Partition function of an Ising ferromagnet on a bipyramid over a 7-gon

Spins σ = ±1 on sites a to i have H = −ΣJσσ′ over 21 bonds.
J = 1: ab, ac, ad, ae, af, ag, ah, bc, bh, bi, cd, ci, de, di, ef, ei, fg, fi, gh, gi, hi
Bound ln Z at kT = 3.

Bounds are rounded outwards (lower ones down, upper ones up), and the gaps between them come from the printed numbers.

As a trial state, keep only the tree ag, bi, ci, di, ei, fi, gi, hi. Correlations multiply along it, with t = tanh(1/3) = 0.3215, so the other bonds' J⟨σσ⟩ are: ab via gi, t³; ac via gi, t³; ad via gi, t³; ae via gi, t³; af via gi, t³; ah via gi, t³; bc via i, t²; bh via i, t²; cd via i, t²; de via i, t²; ef via i, t²; fg via i, t²; gh via i, t². Gibbs–Bogoliubov adds (7t² + 6t³)/T to 9 ln 2 + 8 ln cosh(1/3), so ln Z ≥ 6.982. Retuning the tree's correlations gives 8.153, with gi moving most, to 0.99.

If a random tree contains each bond with probability ρ, then H is the mean of tree models with couplings J/ρ, and convexity bounds ln Z from above. With the three trees
ae, ah, bc, ci, di, fi, gi, hi
ab, ac, ae, ag, ci, de, fg, gh
ad, af, bh, bi, cd, ef, ei, gi
equally likely, ln Z ≤ 9 ln 2 + 6 ln cosh(1) + 2 ln cosh(1/2) ≤ 9.082. Over all 35,287 spanning trees, ρ is the effective resistance: 179/497 on ab, ac, ad, ae, af, ag, ah, bi, ci, di, ei, fi, gi, hi; 30/71 on bc, bh, cd, de, ef, fg, gh. That gives 8.984.

Any n sites can hold Σρ ≤ n − 1, and within that limit the best ρ evens out |J|/ρ. The densest part is the whole graph, with Σ|J| = 21 for eight tree bonds. So ln Z ≤ 9 ln 2 + 8 ln cosh(7/8) ≤ 8.975, whatever the signs.

Splitting Z by the relative signs of some spins merges them into one, which feels the sum of their fields. Each line bounds one branch's ln Z with its own best ρ, after any constant ΣJσσ′/T among the merged spins.
a = i: field 2b + 2c + 2d + 2e + 2f + 2g + 2h; 8 ln 2 + 7 ln cosh(1) ≤ 8.5817
a = −i: field 0; 8 ln 2 + 6 ln cosh(7/18) ≤ 5.9879
a = i = b: field 3c + 2d + 2e + 2f + 2g + 3h; 2/3 + 7 ln 2 + 6 ln cosh(19/18) ≤ 8.3791
a = i = −b: field c + 2d + 2e + 2f + 2g + h; −2/3 + 7 ln 2 + 4 ln cosh(11/12) + 2 ln cosh(2/3) ≤ 6.0877
a = −i = b: field c + h; 7 ln 2 + 6 ln cosh(7/18) ≤ 5.2948
a = −i = −b: field −c − h; 7 ln 2 + 6 ln cosh(7/18) ≤ 5.2948
a = i = b = e: field 3c + 3d + 3f + 2g + 3h; 4/3 + 6 ln 2 + 2 ln cosh(7/6) + 3 ln cosh(10/9) ≤ 8.187
a = i = b = −e: field 3c + d + f + 2g + 3h; 6 ln 2 + 3 ln cosh(1) + 2 ln cosh(2/3) ≤ 5.876
a = i = −b = e: field c + 3d + 3f + 2g + h; 6 ln 2 + 3 ln cosh(1) + 2 ln cosh(2/3) ≤ 5.876
a = i = −b = −e: field c + d + f + 2g + h; −4/3 + 6 ln 2 + 3 ln cosh(2/3) + 2 ln cosh(1/2) ≤ 3.689
a = −i = b = e: field c + d + f + h; 6 ln 2 + 2 ln cosh(1/2) + 3 ln cosh(4/9) ≤ 4.687
a = −i = b = −e: field c − d − f + h; 6 ln 2 + 2 ln cosh(1/2) + 3 ln cosh(4/9) ≤ 4.687
a = −i = −b = e: field −c + d + f − h; 6 ln 2 + 2 ln cosh(1/2) + 3 ln cosh(4/9) ≤ 4.687
a = −i = −b = −e: field −c − d − f − h; 6 ln 2 + 2 ln cosh(1/2) + 3 ln cosh(4/9) ≤ 4.687
The table sums Z over these branches and those of further splits, giving each its own retuned tree for the lower bound. The spins are picked greedily for the upper bound, in an untimed search. Gaps are relative to ln Z − 9 ln 2, which by enumeration is 2.116.
spins merged | ln Z ≥ | ln Z ≤ | gap | time
ai | 8.303 | 8.654 | 17% | 0.06 s
aib | 8.316 | 8.556 | 11% | 0.1 s
aibe | 8.325 | 8.473 | 7.0% | 0.2 s
aibeg | 8.343 | 8.395 | 2.5% | 0.3 s
aibegc | 8.354 | 8.355 | 0.047% | 0.04 s

Of 14 rings of 3 bonds, none is frustrated; of 35 rings of 4 bonds, none is frustrated. Enumeration gives the levels −21 (×2), −13 (×14), −9 (×14), −7 (×4), … and ln Z = 8.354. Bethe's choice ρ = 1 gives 7.384, which the bounds already show to be too low. At other temperatures, without branching, ln Z is bounded as follows.
T | tree ≥ | exact | reweighted ≤
12 | 6.27 | 6.32 | 6.43
6 | 6.41 | 6.63 | 6.99
3/2 | 14.72 | 14.73 | 14.94
3/4 | 28.69 | 28.69 | 28.71